Two electrons in an oblate quantum dot

Two electrons in a trap with frequencies 1, 1 and 1.5 have the relative Hamiltonian H = p² + ¼[x² + y² + 2.25z²] + λ/r on ℝ³, in oscillator units, with λ = 6. E₁ ≤ E₂ ≤ … are its singlet levels that are odd in z, with angular momentum 3 about that axis.

Bounds, including ρ, are rounded outwards (lower ones down, upper ones up). Gaps come from the printed numbers.

At λ = 0, the levels 1.5(i + ½) + (j + 1), with i odd and j = 3, 5, …, begin with 6.25 at (1, 3), 8.25 at (1, 5), 9.25 at (3, 3), 10.25 at (1, 7), 11.25 at (3, 5) and 12.25 at (1, 9). The tangent 6/r ≥ 9/3.42 − 3r²/3.42³ takes 0.29999 off each squared trap frequency, leaving modes 1.39643 and 0.83667. So E₁ ≥ 8.072 from 2.63158 + 1.5 × 1.39643 + 4 × 0.83667 and E₂ ≥ 9.746 from 2.63158 + 1.5 × 1.39643 + 6 × 0.83667.

Trial functions are rᵏ Y(l, m = 3) exp(−0.3r²), with θ the angle from the z axis and |l| ≤ k ≤ D. H sends rᵏ to [l(l + 1) − k(k + 1)]rᵏ⁻² + λrᵏ⁻¹ + (1.2k + 1.8)rᵏ + (−0.11 + 0.3125 cos²θ)rᵏ⁺², and between l = 4, 6 and 8, cos²θ has diagonal 3/11, 13/33, 25/57 and couplings √(48/1573) and √(88/1989).

Levels rise with λ, and if Eₙ₊₁ ≥ ρ, a state with mean η < ρ and variance σ² proves Eₙ ≥ η − σ²/(ρ − η). So start from E₆ ≥ 12.25, and raise λ while the Ritz value of E₅ (D = 28) stays under that.
λ | Ritz values just below η | η − σ²/(ρ − η) | from here on
3.4 | 7.38, 9.30, 10.26, 11.23 | 12.1921 − (8.7×10⁻¹⁴)/(12.25 − 12.1921) | E₅ ≥ 12.192
6 | 8.20, 10.07, 11.02 | 11.9651 − (9.6×10⁻¹⁴)/(12.192 − 11.9651) | E₄ ≥ 11.965

At λ = 6, take ρ = 11.965. On the lowest three Ritz vectors, each negative eigenvalue μ of H − ρ against (H − ρ)² gives one of Lehmann's lower bounds ρ + 1/μ, from E₃ down. E₁'s gap is relative to its Coulomb shift 1.95.
D | functions | E₃ | E₂ | E₁ | σ² for E₁ | gap | time
6 | 4 | [10.37, 11.29] | [9.84, 10.47] | [8.188, 8.225] | 0.094 | 1.9% | 7 ms
8 | 9 | [10.92, 11.05] | [10.01, 10.12] | [8.1992, 8.2014] | 0.0074 | 0.11% | 9 ms
12 | 25 | [11.01688, 11.01767] | [10.06777, 10.06842] | [8.2001247, 8.2001280] | 1.2×10⁻⁵ | 0.00017% | 20 ms
16 | 49 | [11.0175809, 11.0175823] | [10.06828135, 10.06828235] | [8.200126887, 8.200126890] | 8.8×10⁻⁹ | 1.5×10⁻⁷% | 30 ms
For E₁ alone, ρ = 9.746 would have served too. E₁'s trial state has weights 0.9306, 0.0666, 0.0028 in l = 4, 6, 8, and under 0.0001 in each other l.